A static Holstein distortion of the infinite-U Hubbard model on the diamond chain at n = 2/3

Spin-½ electrons move on an infinite one-dimensional lattice with sites A, B, C, D, E and F in each cell, and the operators c are projected so that no site is doubly occupied. Each cell's bonds, with the far end's cell offset in brackets, are A–B, A–C, B–D, C–D, D–E, D–F, E–A(1), F–A(1). Coordination numbers are 4 for A and D, and 2 for B, C, E and F.

  H = −Σ_bonds t T_ij,

with T_ij = Σ_σ (c†_iσ c_jσ + h.c.) and n_i = n_i↑ + n_i↓. Here t = 1. There are n = 2/3 electrons per site, or 4 per cell, and e is the ground-state energy per site. A static distortion adds u n_i to H on B and C, and subtracts it on E and F, at an elastic cost Ku² per site, with |u| ≤ 4. For which K does the minimum of Φ = e(u) + Ku² provably lie at u ≠ 0, and where?

Bounds on e, Φ and |u| are rounded outwards (lower ones down, upper ones up), and the limits on K down. Gaps come from the printed numbers.

Lower bounds come from Anderson's argument. In a symmetry-averaged state equivalent terms have equal means, so one cell of H − μ Σ n_i has the same mean as any cluster operator h with the same total coefficient for each type of term. That mean is at least the lowest level of h over all particle numbers. The equivalent sites are A ~ D and B ~ C ~ E ~ F. At u ≠ 0 only the symmetries that keep the distortion count, so some types split. The coefficients are optimized on the sites A0 B0 C0 D0 E0, and then on A0 B0 C0 D0 E0 F0 A1 B1 C1 D1, there with T_ij and S_i·S_j allowed on further pairs (S_i the spin at i), in 3 s a point. Sites are named by position, so B1 is site B of cell 1. Upper bounds are from matrix-product states of bond dimension up to 56. The gap between the two is given relative to the energy 0.6735 that the undistorted trial state gains over uncorrelated sites, filled at random. At u = 0 these have energy 0.

At u = 0, with sites numbered from 1 as listed, the coefficients on five sites, at μ = 1.23, round to
  h = −2.95(T_12 + T_13)/2 − 4.18(T_24 + T_34)/2 − 0.87 T_45 − 1.06 n_1 − 1.4 n_4 − 4.79(n_2 + n_3)/2 − 0.13 n_5.
With 0, 1, 2, … electrons the lowest levels are about 0.00, −5.55, −8.89, −9.333, −9.340, −7.38. The proved minimum gives e ≥ [−9.3400 + 1.23 × 4]/6 ≥ −0.7367. A separate certificate, not shown, has less rounded coefficients, and its own minimum over all particle numbers gives −0.7359.

At u = 2, the coefficients on five sites, at μ = 2.14, round to
  h = −0.31(T_12 + T_13)/2 − 3.69(T_24 + T_34)/2 − 4 T_45 − 0.28(n_2 + n_3)/2 − 8.28 n_5 − 0.31 n_1 − 3.97 n_4.
The levels are about 0.00, −10.84, −14.01, −14.444, −14.446, −12.84. The proved minimum gives e ≥ [−14.4456 + 2.14 × 4]/6 ≥ −0.9810. A separate certificate with less rounded coefficients gives −0.9808.

The table's other lower bounds, including all those on 10 sites, come from separate certificates that are not shown. Unless stated otherwise, what follows uses the better lower bound in each row.
u | lower bound, 5 sites | lower bound, 10 sites | upper bound | gap
0 | −0.7359 | −0.6769 | −0.6735 | 0.50%
0.25 | −0.8101 | −0.6817 | – | –
0.5 | −0.8087 | −0.6958 | −0.6931 | 0.40%
1 | −0.8325 | −0.7523 | −0.7494 | 0.43%
1.5 | −0.8916 | −0.8388 | −0.8367 | 0.31%
2 | −0.9808 | −0.9461 | −0.9450 | 0.16%
2.5 | −1.0921 | −1.0690 | −1.0685 | 0.074%
3 | −1.2186 | −1.2029 | −1.2026 | 0.045%
4 | −1.4991 | −1.4911 | – | –

The lattice distorts if some trial state has Φ below the lower bound at u = 0:
  u = 0.5: (−0.6769 + 0.6931)/0.5² proves it for K < 0.064
  u = 1: (−0.6769 + 0.7494)/1² proves it for K < 0.072
  u = 1.5: (−0.6769 + 0.8367)/1.5² proves it for K < 0.071
  u = 2: (−0.6769 + 0.9450)/2² proves it for K < 0.067
  u = 2.5: (−0.6769 + 1.0685)/2.5² proves it for K < 0.062
  u = 3: (−0.6769 + 1.2026)/3² proves it for K < 0.058
So u ≠ 0 for every K < 0.072. The bound from five sites would reach K < 0.053. If the trial energy at u = 0 were exact, the limit would be 0.078.

A symmetry reverses u, and e is concave in u since H is linear in it. So between grid points e lies above the chords of the lower bounds. At K = 0.058 the best trial state has Φ ≤ −0.9450 + 0.058 × 2² ≤ −0.7130.
range of u | slope of the chord | Φ is at least | verdict
0 to 0.25 | −0.0192 | −0.6785 | excluded
0.25 to 0.5 | −0.0564 | −0.6814 | excluded
0.5 to 1 | −0.113 | −0.6944 | excluded
1 to 1.5 | −0.173 | −0.7084 | excluded
1.5 to 2 | −0.2146 | −0.7155 | possible
2 to 2.5 | −0.2458 | −0.7150 | possible
2.5 to 3 | −0.2678 | −0.7065 | excluded
3 to 4 | −0.2882 | −0.6809 | excluded
Solving for the crossings, and rounding outwards, leaves 1.64 ≤ |u| ≤ 2.31.

At K = 0.04, u = 3 gives Φ ≤ −0.8426, which leaves 2.98 ≤ |u| ≤ 4. At K = 0.1, u = 0 gives Φ ≤ −0.6735, which leaves |u| ≤ 0.43. At K = 0.4, u = 0 gives Φ ≤ −0.6735, which leaves |u| ≤ 0.12.